Is there a gap in a chain that penalizes one entangled pair state?

Each site of an infinite chain has the states |0⟩, |1⟩, |2⟩, |3⟩, and H = Σhᵢ, where hᵢ acts on 2 consecutive sites as P₁, the projector on
P₁: |01⟩ + 2|13⟩ + 2|22⟩ + |30⟩
Bound Δ, the infimum of the positive spectrum over all finite defects and domain walls between zero-energy states.

All bounds are rounded outwards (lower ones down, upper ones up). The percentage width comes from the printed bounds, as does the percentage after “at least”, which is rounded down.

Up to period 3, the repeating patterns on which no term acts are 0, 1, 3, 02, 12, 23, 002, 021, 031, 032, 112, 123 and 233.

Upper bounds. H maps a finite defect in such patterns only to other shapes and positions of it, and any positive level among these is at least Δ (z is the Bloch phase per step, tried at ±1). A search of hundreds of defects for low levels gave these examples:
- …333 0 111…, …333 13 111… and …333 22 111… form a closed class, which travels in steps of 1. On it 10H = [[2+z+z⁻¹,2+2z⁻¹,2+2z⁻¹], [2+2z,4,4], [2+2z,4,4]]. At z = −1 there are 2 zero modes, and the next level is 4/5.
- …000 1 333…, …000 22 333… and …000 30 333… form a closed class, which travels in steps of 1. On it 10H = [[5+2z+2z⁻¹,2+4z⁻¹,1+2z⁻¹], [2+4z,4,2], [1+2z,2,1]]. At z = −1 there are 2 zero modes, and the next level is 3/5.
- …111 3232… reaches more than 1000 shapes. Keeping 3, 10, 40, 200, 1000 of them, always adding the narrowest neighbour (widths up to 2, 3, 8, 35, 168), and minimizing ⟨H²⟩/⟨H⟩, which ignores zero modes, gives Δ ≤ 0.600, 0.511, 0.426, 0.402, 0.401.

On 3 sites, h₁+h₂ splits the strings on which it acts into connected classes:
001 013 022 030 133 223 303 (and 1 more with this spectrum): [[1,2,2,1,0,0,0], [2,5,4,2,2,2,1], [2,4,4,2,0,0,0], [1,2,2,1,0,0,0], [0,2,0,0,4,4,2], [0,2,0,0,4,4,2], [0,1,0,0,2,2,1]]/10, eigenvalues 0 (×5), 4/5, 6/5
011 131 221 301 313 322 330: [[1,2,2,1,0,0,0], [2,4,4,2,0,0,0], [2,4,4,2,0,0,0], [1,2,2,2,2,2,1], [0,0,0,2,4,4,2], [0,0,0,2,4,4,2], [0,0,0,1,2,2,1]]/10, eigenvalues 0 (×5), 9/10, 11/10
012 132 201 213 222 230 302: [[1,2,0,0,2,0,1], [2,4,0,0,4,0,2], [0,0,1,2,2,1,0], [0,0,2,4,4,2,0], [2,4,2,4,8,2,2], [0,0,1,2,2,1,0], [1,2,0,0,2,0,1]]/10, eigenvalues 0 (×5), 3/5, 7/5

A short certificate, checked exactly, is M = {h₁,h₂} + (2/5)h₁ + (2/5)h₂ ≥ 0, with h² = h. The anticommutators have total weight 1 at distance 1, as in H², and farther terms commute and have products ≥ 0. So the translates of M add up to at most H² − (1/5)H, and Δ ≥ 1/5. On each class of connected states on which a term acts, M is
001 013 022 030 133 223 303 (and 1 more with this spectrum): eigenvalues 0 (×5), 4/25, 18/25
011 131 221 301 313 322 330: eigenvalues 0 (×5), 27/100, 11/20
012 132 201 213 222 230 302: eigenvalues 0 (×6), 28/25

Lower bounds. Let εₘ be the least nonzero level of m consecutive terms with open ends. Terms more than 1 apart commute, so their products are ≥ 0, and ‖h‖ ≤ 1. Squaring the block and adding its translates, as Knabe did, then gives Δ ≥ (mεₘ − 1)/(m − 1). Gosset and Mozgunov's weights j(m + 1 − j) on the terms give (35/32)(ε₅ − 1/7) at m = 5. More flexibly, a semidefinite program makes Σᵢⱼhᵢhⱼ/(m − |i − j|) − γΣhᵢ/m + Y⊗1 − 1⊗Y ≥ 0 on the block, where Y acts on the excited states of m − 1 terms, within each class of strings that they connect. Over all translates Y cancels and only distant products are missing, so H² ≥ γH and Δ ≥ γ.
m | largest matrix | εₘ ≥ | in the class of | Knabe | Gosset–Mozgunov | unknowns in Y | γ | seconds
2 | 7 | 3/5 | 012 | 1/5 | 1/5 | 1 | 0.200 | 0.01
3 | 28 | 0.5088 | 0010 | 0.2632 | 0.29 | 12 | 0.353 | 0.05
4 | 58 | 0.4623 | 00102 | 0.283 | 0.312 | 138 | 0.366 | 0.2
5 | 232 | 0.4367 | 000103 | 0.295 | 0.321 | 1660 | 0.368 | 3

What mattered at m = 5. Each version of that inequality is limited by a worst block state (uncertified), whose products at distance 0, 1, … add up to about the best γ, in units of its energy. With Y = 0 it has 10, 25, 30, 25, 10% of its energy on successive terms, whereas Y forces equal shares.
version | products by distance | γ
Y = 0 | 1.000, −0.720, 0.024, ≈0, ≈0 | 0.303
no products beyond distance 1 | 1.000, −0.691 | 0.309
full | 1.000, −0.652, 0.020, ≈0, 0.0001 | 0.368

So 0.368 ≤ Δ ≤ 0.401, a width of 8.2% of the upper bound. The level ε₅ exceeds Δ by at least 8.9%.